A bound from hypervirial identities for a quadratic-plus-quartic potential on the line

(a) A particle on the line has H = −d²/dx² + V with V = x⁴/2 + 4x² (ħ²/2m = 1). E₀ is its lowest energy. Bound E₀ from below using only the relations between the moments of an eigenstate.
(b) As in (a), with V = 9x⁴ + 4x².

Bounds are rounded outwards (lower ones down, upper ones up). Gaps and percentages come from the rounded numbers as printed.

(a) The ground state has no node, so work among even states. By symmetry all formulas are written for x > 0.

In an eigenstate the commutator of H with xⁿ⁺¹ d/dx averages to zero. Eliminating ψ′² by the equation of motion leaves E⟨xⁿ⟩ = ⟨xⁿV + xⁿ⁺¹V′/(2n + 2)⟩ − (n(n − 1)/4)⟨xⁿ⁻²⟩. A combination of these reads E⟨w⟩ = ⟨wU⟩, and if its weight w(x) is positive then E ≥ inf U.

Here
  n = 0: E = ⟨3x⁴/2 + 8x²⟩
  n = 2: E⟨x²⟩ = ⟨5x⁶/6 + 16x⁴/3 − 1/2⟩
  n = 4: E⟨x⁴⟩ = ⟨7x⁸/10 + 24x⁶/5 − 3x²⟩
The weight w = x⁴ − 3x²/2 + 2/3 = (x² − 3/4)² + 5/48 gives wU = 7x⁸/10 + 71x⁶/20 − 7x⁴ + 7x²/3 + 3/4, and
  (6x⁴ − 9x² + 4)(U − 9/8) = 21x⁸/5 + 213x⁶/10 − 195x⁴/4 + 193x²/8 = (21/5)x⁴(x² − 1)² + (297/10)x²(x² − 353/396)² + 2771x²/5280 ≥ 0
so E₀ ≥ 9/8 = 1.125.

Upper bound. The mean energy of any trial state is at least E₀. The state ψ = e^(−ax²/2) has ⟨xⁿ⁺²⟩/⟨xⁿ⟩ = (n + 1)/(2a), and kinetic energy a/2. So ⟨H⟩ = a/2 + 3/(8a²) + 2/a, which has a minimum near a = 2.17, and a = 2 gives E₀ ≤ 1 + 3/32 + 1 = 67/32 < 2.094.

So 1.125 ≤ E₀ ≤ 2.094, a gap of 46% of the zero-point energy. Numerically (uncertified) E₀ ≈ 2.0854. On the same scale the lower bound misses it by 46%, and the upper by 0.41%.

(b) Here
  n = 0: E = ⟨27x⁴ + 8x²⟩
  n = 2: E⟨x²⟩ = ⟨15x⁶ + 16x⁴/3 − 1/2⟩
  n = 4: E⟨x⁴⟩ = ⟨63x⁸/5 + 24x⁶/5 − 3x²⟩
The weight w = x⁴ − 7x²/8 + 1/4 = (x² − 1/2)² + x²/8 gives wU = 63x⁸/5 − 333x⁶/40 + 25x⁴/12 − x² + 7/16, and
  (8x⁴ − 7x² + 2)(U − 7/4) = 504x⁸/5 − 333x⁶/5 + 8x⁴/3 + 17x²/4 = x²(x² − 1/2)²(504x²/5 + 11/5) + 32x²(x² − 1/3)² + x⁴ + 13x²/90 ≥ 0
so E₀ ≥ 7/4 = 1.75.

Upper bound. The state ψ = e^(−ax²/2) has ⟨xⁿ⁺²⟩/⟨xⁿ⟩ = (n + 1)/(2a), and kinetic energy a/2. So ⟨H⟩ = a/2 + 27/(4a²) + 2/a, which has a minimum near a = 3.44, and a = 7/2 gives E₀ ≤ 7/4 + 27/49 + 4/7 = 563/196 < 2.873.

So 1.750 ≤ E₀ ≤ 2.873, a gap of 39% of the zero-point energy. Numerically (uncertified) E₀ ≈ 2.8479. On the same scale the lower bound misses it by 39%, and the upper by 0.88%.